Anisotropic Rabi model: which of two sectors lies lower

A doublet (σz = ±1, σ₊ = σ₋† = |↑⟩⟨↓|) couples to an untruncated oscillator a. In units of a's quantum,
H = a†a + 2.5σz + 0.2(aσ₊ + a†σ₋) + 0.8(a†σ₊ + aσ₋).
E₁ is the lowest energy among the states that H connects to |0,↓⟩ (no quanta), and E₂ the same for |0,↑⟩. Enclose E₂ − E₁.

Bounds are rounded outwards (lower ones down, upper ones up), and pivots are rounded down. Gaps come from the printed numbers.

First sector. aσ₊ annihilates |0,↓⟩, and a†σ₊ and a†σ₋ alternately generate |0,↓⟩, |1,↑⟩, |2,↓⟩, |3,↑⟩, |4,↓⟩, …. In this chain d(n) = ⟨n|H|n⟩ and β(n) = ⟨n−1|H|n⟩², counting sites from 0.
|2j,↓⟩: d(2j) = 2j − 2.5, β(2j) = 0.04(2j).
|2j+1,↑⟩: d(2j+1) = (2j+1) + 2.5 = 2j + 3.5, β(2j+1) = 0.64(2j+1).
Thus d = −2.5, 3.5, −0.5, 5.5, 1.5, 7.5, 3.5, 9.5, … and β = 0, 0.64, 0.08, 1.92, 0.16, 3.2, 0.24, 4.48, ….

Second sector. aσ₋ annihilates |0,↑⟩, and a†σ₋ and a†σ₊ alternately generate |0,↑⟩, |1,↓⟩, |2,↑⟩, |3,↓⟩, |4,↑⟩, ….
|2j,↑⟩: d(2j) = 2j + 2.5, β(2j) = 0.64(2j).
|2j+1,↓⟩: d(2j+1) = (2j+1) − 2.5 = 2j − 1.5, β(2j+1) = 0.04(2j+1).
Thus d = 2.5, −1.5, 4.5, 0.5, 6.5, 2.5, 8.5, 4.5, … and β = 0, 0.04, 1.28, 0.12, 2.56, 0.2, 3.84, 0.28, ….

In the first sector, ψ = (50, −7, 1) has Σψ² = 2550 and Σdψ² = −6250 + 171.5 − 0.5 = −6079, and the links subtract 2(350√0.64 + 7√0.08) ≥ 563.9, so ⟨H⟩ ≤ (−6079 − 563.9)/2550 ≤ −2.605. For any weight q > 0, a link can lower the energy by at most qψ(n)² + (β/q)ψ(n−1)², by a completed square. So H ≥ diag R, with R(n) = d(n) − q(n) − β(n+1)/q(n+1) and q(0) = 0. In the second sector, q(2j) = 0.8(2j) and q(2j+1) = 0.4(2j+1) give
R(2j) = 2j + 2.5 − 0.8(2j) − 0.1 = 0.4j + 2.4,
R(2j+1) = 2j − 1.5 − 0.4(2j+1) − 0.8 = 1.2j − 2.7.
Beyond site 3, R(n) ≥ R(5) = −0.3 ≥ x = −1.719, so there the pivots of H − x, eliminated inwards by p(n) = d(n) − x − β(n+1)/p(n+1), are at least q(n). From q(4) = 3.2, rounding down:
p(3): 2.219 − 2.56/3.2 → 1.419
p(2): 6.219 − 0.12/1.419 → 6.134
p(1): 0.219 − 1.28/6.134 → 0.01
p(0): 4.219 − 0.04/0.01 → 0.219
All are positive, so E₂ ≥ −1.719 > −2.605 ≥ E₁.

Conversely, for E₂, ψ = (2, −50, 9, −1) has Σψ² = 2586 and Σdψ² = 10 − 3750 + 364.5 + 0.5 = −3375, and the links subtract 2(100√0.04 + 450√1.28 + 9√0.12) ≥ 1064.4, so ⟨H⟩ ≤ (−3375 − 1064.4)/2586 ≤ −1.716. For E₁, q(2j) = 0.64(2j) and q(2j+1) = 0.8(2j+1) give
R(2j) = 2j − 2.5 − 0.64(2j) − 0.8 = 0.72j − 3.3,
R(2j+1) = 2j + 3.5 − 0.8(2j+1) − 0.0625 = 0.4j + 2.6375.
Beyond site 3, R(n) ≥ R(4) = −1.86 ≥ x = −2.607, and from q(4) = 2.56:
p(3): 8.107 − 0.16/2.56 → 8.044
p(2): 2.107 − 1.92/8.044 → 1.868
p(1): 6.107 − 0.08/1.868 → 6.064
p(0): 0.107 − 0.64/6.064 → 0.001
Hence 0.886 ≤ E₂ − E₁ ≤ −1.716 + 2.607 = 0.891.

With more digits, and the two gaps' sum relative to the splitting of about 0.888:
last site kept | E₁ | E₂ | both gaps/splitting | decided | time
1 | [−2.6060, −2.6048] | [−2.31, −1.50] | 0.91 | yes | 7 ms
2 | [−2.60588, −2.60548] | [−1.7187, −1.7154] | 0.0042 | yes | 5 ms
3 | [−2.60556335, −2.60556262] | [−1.71818, −1.71717] | 0.0011 | yes | 7 ms
4 | [−2.60556319, −2.60556307] | [−1.7174664, −1.7174622] | 4.9e-6 | yes | 7 ms
So 0.8880966 ≤ E₂ − E₁ ≤ 0.8881010 from the last row, against 1 without the coupling. The last row's upper states have ⟨a†a⟩ ≈ 0.0179 and ⟨σz⟩ ≈ −0.966, against ⟨a†a⟩ ≈ 1.03 and ⟨σz⟩ ≈ −0.930 (uncertified).

With the couplings scaled by λ:
λ | E₂ − E₁
0.25 | [0.992, 0.993]
0.5 | [0.971, 0.972]
0.75 | [0.935, 0.936]
1 | [0.888, 0.889]
1.25 | [0.828, 0.829]
1.5 | [0.759, 0.760]
2 | [0.594, 0.595]